The hyperfine ground state of a metal ion with 11 nuclei

A spin 1, S₁, has H = Σ A S₁·I (model values, MHz) with 4 × ¹⁹F (I = 1/2, A = 30), 4 × ¹⁹F (I = 1/2, A = 10), 2 × ¹⁴N (I = 1, A = 1) and 1 × ⁵¹V (I = 7/2, A = −60). Bound the lowest energy E₀.

Bounds are rounded outwards (lower ones down, upper ones up), term by term in the sums for δ. Errors come from the printed bounds.

E₀ is at least the sum of the minima of H's parts, and for spins a ≤ b a dot product lies between −a(b+1) and ab. Nucleus by nucleus, E₀ ≥ −4×30×(1/2)×(1 + 1) − 4×10×(1/2)×(1 + 1) − 2×1×1×(1 + 1) − 60×1×(7/2) = −374.

Call the groups' total spins S₂ to S₅. A star of bonds has no sign problem, so by Perron–Frobenius the ground state has each at its largest size, K = 4×1/2 = 2 for S₂, 4×1/2 = 2 for S₃, 2×1 = 2 for S₄ and 7/2 for S₅. Lieb–Mattis gives its total spin, S = |2 + 2 + 2 − 7/2 − 1| = 3/2. The collinear state gives E₀ ≤ −1×(30×2 + 10×2 + 1×2 + 60×7/2) = −292, and group by group E₀ ≥ −30×1×(2 + 1) − 10×1×(2 + 1) − 1×1×(2 + 1) − 60×1×(7/2) = −333.

Slice the couplings into nested layers, each with one coupling to a sum of spins S(…):
  20 S₁·S₂ ≥ −20×1×(2 + 1) = −60
  9 S₁·S(2,3) ≥ −9×1×(4 + 1) = −45
  S₁·S(2,3,4) ≥ −1×1×(6 + 1) = −7
  −60 S₁·S₅ ≥ −60×1×(7/2) = −210
So E₀ ≥ −322.

The negative couplings give at least −210, and the positive ones can be treated better. Split S₁ into 2 spins 1/2, and minimize each alone. For spin 1/2 and A > 0 the ground state has every group up and the central spin down, mixed with single flip-flops. Its energy is −ΣAK/2 − δ, where the secular equation reads δ = Σ A²K/(2ΣAK + 2δ − A). Here 2ΣAK = 164 and A²K = 30²×2 = 1800, 10²×2 = 200, 1²×2 = 2. The right side falls with δ, so upper and lower bounds alternate, starting from half the largest A:
  δ ≤ 15 gives δ ≥ 1800/164 + 200/184 + 2/193 ≥ 10.97 + 1.08 + 0.01 = 12.06
  δ ≥ 12.06 gives δ ≤ 1800/158.12 + 200/178.12 + 2/187.12 ≤ 11.39 + 1.13 + 0.02 = 12.54
  δ ≤ 12.54 gives δ ≥ 1800/159.08 + 200/179.08 + 2/188.08 ≥ 11.315 + 1.116 + 0.01 = 12.441
  δ ≥ 12.441 gives δ ≤ 1800/158.882 + 200/178.882 + 2/187.882 ≤ 11.33 + 1.119 + 0.011 = 12.46
So E₀ ≥ −210 − 2×(164/4 + 12.46) = −316.92.

From above, couple spins of sizes a and b to c (a ⊗ b → c), step by step. In a coupled state Sᵢ acts as gᵢS(X) (projection theorem), with g = 1 at first. Joining X to Y adds the energy G times the product S(X)·S(Y), where G = Σ A gᵢgⱼ over the bonds between them:
  Align S(1,5) to 9/2: g = 2/9 for spin 1 and 7/9 for spin 7/2, inner bonds −60×3.5 = −210.
  Align S(2,3) to 4: g = 1/2.
  S(1,5) with S(2,3), 9/2 ⊗ 4 → 1/2: product (0.75 − 24.75 − 20)/2 = −22, G = 30×(2/9)×(1/2) + 10×(2/9)×(1/2) = 40/9, energy −880/9; g scales by (24.75 − 22)/0.75 = 11/3 and −8/3.
  S(1,2,3,5) with S₄, 1/2 ⊗ 2 → 3/2: product (3.75 − 0.75 − 6)/2 = −1.5, G = 1×(22/27) = 22/27, energy −11/9.
So E₀ ≤ −210 − 880/9 − 11/9 = −309, with S = 3/2.

Diagonalizing 305 states certifies −310.73 ≤ E₀ ≤ −310.72 MHz. Measured from the upper end, and relative to the 18.72 that it gains below the collinear state, the errors are 338% for nuclei, 119% for groups, 60% for layers, 33% for δ and 9.2% for the coupled state. At total Sᶻ = 3/2, ⟨Sᶻ⟩ ≈ −0.380 for S₁, 0.719 for S₂, 0.817 for S₃, 1.772 for S₄ and −1.428 for S₅.